Replacing the long-range repulsion in a 12-dot piece of the triangular lattice by a short-range lower bound

The dots, with one orbital each, lie on a triangular grid:

 1   2   3   4   5
   6       7   8   9
        10  11
              12

The 18 nearest-neighbour bonds are 1–2–3–4–5, 7–8–9, 10–11–12, 1–6, 2–6, 3–7, 4–7, 4–8, 5–8, 5–9, 7–10, 7–11 and 8–11. The Hamiltonian is H = −t Σ hᵢⱼ + U Σ nᵢ↑nᵢ↓ + Σ Vᵢⱼnᵢnⱼ, where hᵢⱼ = Σσ (c†ᵢσ cⱼσ + h.c.) hops along a bond. Here t = 1 and U = 20, so energies are in units of t. The last sum has each pair of dots once. At r spacings apart, Vᵢⱼ is 8/r rounded to 0.01.

E₀ is the lowest energy of this finite extended Hubbard model with four electrons. How much of the repulsion can a short-range model keep, while staying below it as an operator?

Bounds are rounded outwards (lower ones down, upper ones up), and the uniform repulsion W is rounded down. Errors come from the printed numbers.

Up to one-body terms the repulsion is ½Σᵢⱼ Vᵢⱼnᵢnⱼ, with Vᵢᵢ = U. Some of its rows are:
dot 1: 20.00, 8.00, 4.00, 2.67, 2.00, 8.00, 3.02, 2.22, 1.75, 3.02, 2.31, 1.84
dot 2: 8.00, 20.00, 8.00, 4.00, 2.67, 8.00, 4.62, 3.02, 2.22, 4.00, 3.02, 2.22
dot 3: 4.00, 8.00, 20.00, 8.00, 4.00, 4.62, 8.00, 4.62, 3.02, 4.62, 4.00, 2.67
dot 4: 2.67, 4.00, 8.00, 20.00, 8.00, 3.02, 8.00, 8.00, 4.62, 4.00, 4.62, 3.02
dot 5: 2.00, 2.67, 4.00, 8.00, 20.00, 2.22, 4.62, 8.00, 8.00, 3.02, 4.00, 3.02
dot 6: 8.00, 8.00, 4.62, 3.02, 2.22, 20.00, 4.00, 2.67, 2.00, 4.62, 3.02, 2.31

Put xᵢ = nᵢ − ρᵢ, with ρ = (0.65, 0.13, 0.33, 0.25, 0.41, 0.22, 0.27, 0.15, 0.46, 0.1, 0.11, 0.92) rounded from the density of H's numerical ground state and adjusted so that Σxᵢ = 0; all eigenvalues below are on such neutral vectors. If V − W is positive semidefinite on them, dropping ½x·(V − W)x can only lower the energy. This is Onsager's argument, and it leaves the repulsion W and a one-body potential. The simpler model's ground state, tried in the full H, also gives an upper bound. A uniform on-site W can be as large as V's least eigenvalue, 8.945, whose charge pattern is (0.10, −0.30, 0.44, −0.38, 0.09, 0.03, −0.27, 0.54, −0.25, 0.20, −0.28, 0.09). With W = 8.94, the dropped term's mean in H's numerical ground state is spread over V's eigenvectors as follows.

eigenvalue v | ⟨x²⟩ along it | ½(v − 8.94)⟨x²⟩
8.945 | 0.2376 | 0.001
9.519 | 0.2202 | 0.064
9.629 | 0.2677 | 0.092
11.048 | 0.2455 | 0.259
11.783 | 0.3147 | 0.447
12.848 | 0.2045 | 0.400
13.385 | 0.2229 | 0.495
15.441 | 0.1177 | 0.383
20.887 | 0.0775 | 0.463
23.604 | 0.0640 | 0.469
31.506 | 0.0283 | 0.319

A small semidefinite program then chooses, for each of three ranges, a W that is positive semidefinite on neutral vectors and makes that mean nearly least, and V − W ⪰ 0 is checked exactly after rounding. The longest-ranged W is not shown. The table has each entry where some W isn't 0.

dot or pair | V | W on-site | W up to one bond
1 | 20.00 | 11.18 | 14.02
2 | 20.00 | 9.01 | 12.66
3 | 20.00 | 9.10 | 14.15
4 | 20.00 | 7.52 | 13.05
5 | 20.00 | 11.07 | 15.03
6 | 20.00 | 12.06 | 12.47
7 | 20.00 | 9.25 | 13.17
8 | 20.00 | 7.89 | 14.04
9 | 20.00 | 10.19 | 15.39
10 | 20.00 | 10.05 | 13.40
11 | 20.00 | 8.02 | 13.12
12 | 20.00 | 13.08 | 13.71
1–2 | 8.00 | 0 | 1.74
1–6 | 8.00 | 0 | 1.62
2–3 | 8.00 | 0 | 2.69
2–6 | 8.00 | 0 | 1.12
3–4 | 8.00 | 0 | 2.45
3–7 | 8.00 | 0 | 2.13
4–5 | 8.00 | 0 | 2.49
4–7 | 8.00 | 0 | 1.80
4–8 | 8.00 | 0 | 2.14
5–8 | 8.00 | 0 | 2.86
5–9 | 8.00 | 0 | 3.59
7–8 | 8.00 | 0 | 2.35
7–10 | 8.00 | 0 | 2.29
7–11 | 8.00 | 0 | 2.56
8–9 | 8.00 | 0 | 3.10
8–11 | 8.00 | 0 | 2.37
10–11 | 8.00 | 0 | 2.36
11–12 | 8.00 | 0 | 1.80

Each interacting model's energy is certified by Cholesky factorization in every spin sector, in about 2.8 s. The best determinant found, with Sᶻ = 1, gives 12.862, which is 0.319 above the last row's upper bound. Errors are measured from that bound, as shares of this correlation energy.

W | largest eigenvalue of V − W | dropped term's mean in H's state | Σ⟨nᵢ↑nᵢ↓⟩ in the simpler model | E₀ ≥ | E₀ ≤ | lower bound's error
none (Hartree) | 31.51 | 12.334 | 1.08 | −15.784 | 38.501 | 8880%
uniform on-site | 22.57 | 3.392 | 0.07 | 5.329 | 18.068 | 2261%
on-site | 21.37 | 2.440 | 0.06 | 8.346 | 17.197 | 1316%
up to one bond | 13.40 | 0.669 | 0.03 | 11.561 | 14.297 | 308%
up to two bonds | 5.80 | 0.288 | 0.01 | 12.211 | 12.641 | 104%
all of V | 0.00 | 0.000 | 0.01 | 12.542 | 12.543 | –

A lower bound loses the dropped mean plus whatever the simpler model gains by relaxing: in the row “uniform on-site”, 3.392 + 3.822 = 7.214. Cutting V off in the fluctuations x, while keeping the one-body potential, isn't safe. Taking U alone or U and the bonds' Vᵢⱼ as W leaves least eigenvalues of −11.06 and −12.21 in V − W, and gives energies of about 18.572 and 12.095, the first of which is above E₀. The uniform model's lowest state is a singlet, while the full model's is a triplet.